Anticommuting sets for a cluster–Ising model on an infinite chain of corner-sharing squares

Each site has a spin ½ with Pauli matrices X, Y, Z, and a string is a product of these. H is the sum of h over all shifts of the site numbers by multiples of 3. Enclose the ground-state energy per cell, e₀, for
  (a) h = −2Z₂Z₃X₄Z₅Z₆ − Z₁X₂Z₄ − Z₁X₃Z₄ + 3X₁X₂ + 3X₁X₃ + X₂X₄ + X₃X₄
  (b) h = −2Z₂Z₃X₄Z₅Z₆ − 2Z₁X₂Z₄ − 2Z₁X₃Z₄ + 2Z₁Z₂ + 2Z₁Z₃ + 3Z₂Z₄ + 3Z₃Z₄
  (c) h = −3Z₂Z₃X₄Z₅Z₆ − Z₁X₂Z₄ − Z₁X₃Z₄ + 2Y₁Y₂ + 2Y₁Y₃ + Y₂Y₄ + Y₃Y₄

Bounds are rounded outwards (lower ones down, upper ones up). Percentages come from the rounded numbers as printed.

(a) Giving each term its own lowest eigenvalue, e₀ ≥ −12. After averaging the state over shifts, a string and its shifts have the same mean. These terms anticommute:
  Z₂Z₃X₄Z₅Z₆ with X₁X₂, X₁X₃, X₂X₄, X₃X₄, X₄X₅, X₄X₆, X₅X₇, X₆X₇
  Z₁X₂Z₄ with X₁X₂, X₁X₃, X₂X₄, X₃X₄, X₄X₅, X₄X₆
  Z₁X₃Z₄ with X₁X₂, X₁X₃, X₂X₄, X₃X₄, X₄X₅, X₄X₆
  X₂X₄ with Z₄X₅Z₇, Z₄X₆Z₇
  X₃X₄ with Z₄X₅Z₇, Z₄X₆Z₇
A sum Σ aP of mutually anticommuting strings squares to Σ a², so it is at least −√(Σ a²). Splitting the terms into such groups,
  3X₁X₂ − Z₁X₂Z₄ ≥ −√(9 + 1) = −√10
  3X₁X₃ − 2Z₂Z₃X₄Z₅Z₆ ≥ −√(9 + 4) = −√13
  X₃X₄ − Z₁X₃Z₄ ≥ −√(1 + 1) = −√2
  X₂X₄ ≥ −1
and e₀ ≥ −1 − √2 − √10 − √13 ≥ −9.1821.

Putting a = ⟨P⟩ gives Σ⟨P⟩² ≤ 1 on any such set. These inequalities can be added with weights, even where the sets overlap. The weighted sets
  2 × {Z₁X₂Z₄, X₁X₃}
  2 × {Z₁X₃Z₄, X₁X₂}
  1 × {Z₂Z₃X₄Z₅Z₆, X₁X₂}
  1 × {Z₂Z₃X₄Z₅Z₆, X₁X₃}
  1 × {Z₂Z₃X₄Z₅Z₆, X₂X₄}
  1 × {Z₂Z₃X₄Z₅Z₆, X₃X₄}
add up to 4⟨Z₂Z₃X₄Z₅Z₆⟩² + 2⟨Z₁X₂Z₄⟩² + 2⟨Z₁X₃Z₄⟩² + 3⟨X₁X₂⟩² + 3⟨X₁X₃⟩² + ⟨X₂X₄⟩² + ⟨X₃X₄⟩² ≤ 8. By Cauchy–Schwarz, with each squared coupling divided by its coefficient in that sum,
  ⟨h⟩² ≤ 8·(4/4 + 1/2 + 1/2 + 9/3 + 9/3 + 1 + 1) = 80,
so e₀ ≥ −4√5 ≥ −8.9443.

For an upper bound, take the uniform mixture with X₁X₂ = X₁X₃ = X₂X₄ = −1, repeated every three sites. Only products of the fixed strings have nonzero means, so ⟨Z₂Z₃X₄Z₅Z₆⟩ = ⟨Z₁X₂Z₄⟩ = ⟨Z₁X₃Z₄⟩ = 0, ⟨X₃X₄⟩ = −1. This gives ⟨h⟩ = 3·(−1) + 3·(−1) − 1 − 1 = −8.

Hence −8.9443 ≤ e₀ ≤ −8, a gap of 12% of the trial energy's depth below the spectrum's mean (at 0). A ring of 12 sites gives −8.285 (uncertified).

(b) Term by term, e₀ ≥ −16. These terms anticommute:
  Z₂Z₃X₄Z₅Z₆ with Z₂Z₄, Z₃Z₄, Z₄Z₅, Z₄Z₆
  Z₁X₂Z₄ with Z₁Z₂, Z₂Z₄
  Z₁X₃Z₄ with Z₁Z₃, Z₃Z₄
Grouping the terms,
  2Z₁Z₃ − 2Z₁X₃Z₄ ≥ −√(4 + 4) = −2√2
  −2Z₁X₂Z₄ + 3Z₂Z₄ ≥ −√(4 + 9) = −√13
  3Z₃Z₄ − 2Z₂Z₃X₄Z₅Z₆ ≥ −√(9 + 4) = −√13
  2Z₁Z₂ ≥ −2
and e₀ ≥ −2 − 2√2 − 2√13 ≥ −12.0396.

The weighted sets
  4 × {Z₁X₂Z₄, Z₁Z₂}
  3 × {Z₁X₂Z₄, Z₂Z₄}
  4 × {Z₁X₃Z₄, Z₁Z₃}
  3 × {Z₁X₃Z₄, Z₃Z₄}
  3 × {Z₂Z₃X₄Z₅Z₆, Z₂Z₄}
  3 × {Z₂Z₃X₄Z₅Z₆, Z₃Z₄}
add up to 6⟨Z₂Z₃X₄Z₅Z₆⟩² + 7⟨Z₁X₂Z₄⟩² + 7⟨Z₁X₃Z₄⟩² + 4⟨Z₁Z₂⟩² + 4⟨Z₁Z₃⟩² + 6⟨Z₂Z₄⟩² + 6⟨Z₃Z₄⟩² ≤ 20. By Cauchy–Schwarz,
  ⟨h⟩² ≤ 20·(4/6 + 4/7 + 4/7 + 4/4 + 4/4 + 9/6 + 9/6) = 2860/21,
so e₀ ≥ −11.6701.

For an upper bound, start from the uniform mixture with Z₁Z₂ = Z₁Z₃ = Z₂Z₄ = −1, repeated every three sites. With c = cos θ and s = sin θ, U = exp(iθG/2) has U†PU = cP + i·sPG if P anticommutes with G. Apply U, with all its repeats, in turn for
  G = Y₃Z₄, c₁ = 12/13, s₁ = 5/13
  G = Y₂Z₄, c₂ = 12/13, s₂ = 5/13
  G = Z₃Y₄Z₅Z₆, c₃ = 40/41, s₃ = 9/41
Only products of the fixed strings have nonzero means in the starting state, so ⟨Z₂Z₃X₄Z₅Z₆⟩ = c₂s₃ = 108/533, ⟨Z₁X₂Z₄⟩ = s₂c₃ = 200/533, ⟨Z₁X₃Z₄⟩ = s₁ = 5/13, ⟨Z₁Z₂⟩ = ⟨Z₂Z₄⟩ = −c₂c₃ = −480/533, ⟨Z₁Z₃⟩ = ⟨Z₃Z₄⟩ = −c₁c₃ = −480/533. This gives ⟨h⟩ = −2·(108/533) − 2·(200/533) − 2·(5/13) + 2·(−480/533) + 2·(−480/533) + 3·(−480/533) + 3·(−480/533) = −5826/533 ≤ −10.9305.

Hence −11.6701 ≤ e₀ ≤ −10.9305, a gap of 6.8% of the trial energy's depth below the spectrum's mean (at 0). A ring of 12 sites gives −10.993.

(c) Term by term, e₀ ≥ −11. These terms anticommute:
  Z₂Z₃X₄Z₅Z₆ with Y₁Y₂, Y₁Y₃, Y₅Y₇, Y₆Y₇
  Z₁X₂Z₄ with Y₁Y₃, Y₃Y₄, Y₄Y₅, Y₄Y₆
  Z₁X₃Z₄ with Y₁Y₂, Y₂Y₄, Y₄Y₅, Y₄Y₆
  Y₂Y₄ with Z₄X₅Z₇, Z₄X₆Z₇
  Y₃Y₄ with Z₄X₅Z₇, Z₄X₆Z₇
Grouping the terms,
  2Y₁Y₂ − Z₁X₃Z₄ ≥ −√(4 + 1) = −√5
  2Y₁Y₃ − 3Z₂Z₃X₄Z₅Z₆ ≥ −√(4 + 9) = −√13
  −Z₁X₂Z₄ + Y₃Y₄ ≥ −√(1 + 1) = −√2
  Y₂Y₄ ≥ −1
and e₀ ≥ −1 − √2 − √5 − √13 ≥ −8.2559.

The weighted sets
  1 × {Z₁X₂Z₄, Y₁Y₃}
  1 × {Z₁X₃Z₄, Y₁Y₂}
  4 × {Z₁X₃Z₄, Y₂Y₄}
  4 × {Z₁X₂Z₄, Y₃Y₄}
  7 × {Z₂Z₃X₄Z₅Z₆, Y₁Y₂}
  7 × {Z₂Z₃X₄Z₅Z₆, Y₁Y₃}
add up to 14⟨Z₂Z₃X₄Z₅Z₆⟩² + 5⟨Z₁X₂Z₄⟩² + 5⟨Z₁X₃Z₄⟩² + 8⟨Y₁Y₂⟩² + 8⟨Y₁Y₃⟩² + 4⟨Y₂Y₄⟩² + 4⟨Y₃Y₄⟩² ≤ 24. By Cauchy–Schwarz,
  ⟨h⟩² ≤ 24·(9/14 + 1/5 + 1/5 + 4/8 + 4/8 + 1/4 + 1/4) = 2136/35,
so e₀ ≥ −7.8121.

For an upper bound, start from the uniform mixture with Y₁Y₂ = Y₁Y₃ = Y₂Y₄ = −1, repeated every three sites. Apply U, with all its repeats, for
  G = Z₂Z₃X₄X₅Z₆Y₇, c₁ = 15/17, s₁ = 8/17
Then ⟨Z₂Z₃X₄Z₅Z₆⟩ = s₁ = 8/17, ⟨Z₁X₂Z₄⟩ = ⟨Z₁X₃Z₄⟩ = 0, ⟨Y₁Y₂⟩ = ⟨Y₁Y₃⟩ = ⟨Y₂Y₄⟩ = ⟨Y₃Y₄⟩ = −c₁ = −15/17. This gives ⟨h⟩ = −3·(8/17) + 2·(−15/17) + 2·(−15/17) − 15/17 − 15/17 = −114/17 ≤ −6.7058.

Hence −7.8121 ≤ e₀ ≤ −6.7058, a gap of 16% of the trial energy's depth below the spectrum's mean (at 0). A ring of 12 sites gives −6.847.